A conformal image of the disc, of degree 13 and with twofold symmetry

The region is the image of |z| < 1 under f = z + z³/4 + 3z⁵/20 + 3z⁷/28 + z⁹/18 + z¹¹/22 + z¹³/26. Bound the lowest eigenvalue λ of the continuum −∇² with a hard wall.

Bounds are rounded outwards (lower ones down, upper ones up). Gaps and percentages come from the printed bounds.

Here f′ = 1 + 3z²/4 + 3z⁴/4 + 3z⁶/4 + z⁸/2 + z¹⁰/2 + z¹²/2. As (1 − z²)f′ = 1 − z²/4 − z⁸/4 − z¹⁴/2 has a positive real part, f is close-to-convex and so one-to-one (Kaplan). Pulled back to the disc, with z = r exp(iθ), the problem is −∇²ψ = λ|f′|²ψ. The area is π(1 + 3/16 + 9/80 + 9/112 + 1/36 + 1/44 + 1/52) ≤ 1.45010π, so with j = 2.4048255…, Faber–Krahn gives λ ≥ j²/1.45010 ≥ 3.988. The trial state 1 − r² gives λ ≤ 1/(1/6 + 3/320 + 3/1120 + 1/896 + 1/3960 + 1/6864 + 1/10920) ≤ 5.546. The torsion function solves −∇²w₁ = |f′|² term by term:

source | term of w₁ | ∫source×w₁/π
1 | (1 − r²)/4 | 0.145429
9r⁴/16 | (1 − r⁶)/64 | 0.014460
9r⁸/16 | 9(1 − r¹⁰)/1600 | 0.005977
9r¹²/16 | 9(1 − r¹⁴)/3136 | 0.003271
r¹⁶/4 | (1 − r¹⁸)/1296 | 0.000918
r²⁰/4 | (1 − r²²)/1936 | 0.000633
r²⁴/4 | (1 − r²⁶)/2704 | 0.000463
3r²/2 × cos 2θ | (r² − r⁴)/8 × cos 2θ | 0.012341
9r⁶/8 × cos 2θ | 3(r² − r⁸)/160 × cos 2θ | 0.003941
9r¹⁰/8 × cos 2θ | 9(r² − r¹²)/1120 × cos 2θ | 0.002196
3r¹⁴/4 × cos 2θ | (r² − r¹⁶)/336 × cos 2θ | 0.000936
r¹⁸/2 × cos 2θ | (r² − r²⁰)/792 × cos 2θ | 0.000434
r²²/2 × cos 2θ | (r² − r²⁴)/1144 × cos 2θ | 0.000320
3r⁴/2 × cos 4θ | 3(r⁴ − r⁶)/40 × cos 4θ | 0.003257
9r⁸/8 × cos 4θ | 3(r⁴ − r¹⁰)/224 × cos 4θ | 0.001362
3r¹²/4 × cos 4θ | (r⁴ − r¹⁴)/240 × cos 4θ | 0.000581
3r¹⁶/4 × cos 4θ | 3(r⁴ − r¹⁸)/1232 × cos 4θ | 0.000404
r²⁰/2 × cos 4θ | (r⁴ − r²²)/936 × cos 4θ | 0.000198
3r⁶/2 × cos 6θ | 3(r⁶ − r⁸)/56 × cos 6θ | 0.001203
3r¹⁰/4 × cos 6θ | (r⁶ − r¹²)/144 × cos 6θ | 0.000384
3r¹⁴/4 × cos 6θ | 3(r⁶ − r¹⁶)/880 × cos 6θ | 0.000267
3r¹⁸/4 × cos 6θ | 3(r⁶ − r²⁰)/1456 × cos 6θ | 0.000196
r⁸ × cos 8θ | (r⁸ − r¹⁰)/36 × cos 8θ | 0.000290
3r¹²/4 × cos 8θ | (r⁸ − r¹⁴)/176 × cos 8θ | 0.000151
3r¹⁶/4 × cos 8θ | 3(r⁸ − r¹⁸)/1040 × cos 8θ | 0.000111
r¹⁰ × cos 10θ | (r¹⁰ − r¹²)/44 × cos 10θ | 0.000133
3r¹⁴/4 × cos 10θ | (r¹⁰ − r¹⁶)/208 × cos 10θ | 0.000073
r¹² × cos 12θ | (r¹² − r¹⁴)/52 × cos 12θ | 0.000053

The last column adds up to m₁ ≤ 0.19999. The disc with the same torsional rigidity πm₁ has a lower level (Kohler-Jobin), so λ ≥ j²/√(8m₁) ≥ 4.5721. Iterate −∇²wₙ₊₁ = |f′|²wₙ exactly, with mₙ = ∫|f′|²wₙ/π and m₀ = area/π. Then wₙ has the energy m₂ₙ₋₁/m₂ₙ, an upper bound, and the variance m₂ₙ₋₂/m₂ₙ − (m₂ₙ₋₁/m₂ₙ)². From below, Payne–Rayner's (∫ψ)² ≥ (4π/λ)∫ψ² gives λ²ⁿ⁺¹ ≥ 4/m₂ₙ, and Temple can use λ₂ ≥ 7.97, twice Faber–Krahn's bound (Krahn–Szegő).

n | m₂ₙ₋₁ | m₂ₙ | variance | Payne–Rayner | Temple | upper | Temple's gap/upper | time so far
1 | 0.1999838 | 0.03678676 | 9.866 | 4.7729 | 1.542 | 5.437 | 72% | 9 ms
2 | 0.007026060 | 0.001354476 | 0.2514 | 4.9437 | 5.096 | 5.1873 | 1.8% | 60 ms
3 | 0.0002618912 | 5.069092×10⁻⁵ | 0.0283 | 5.0071 | 5.156 | 5.167 | 0.21% | 0.2 s

The best mixtures of the first two, three and four iterates put λ in [5.117, 5.173], [5.1618, 5.1633] and [5.163147, 5.163154]. Against the last upper bound, Faber–Krahn is 23% too low, and Kohler-Jobin 11%.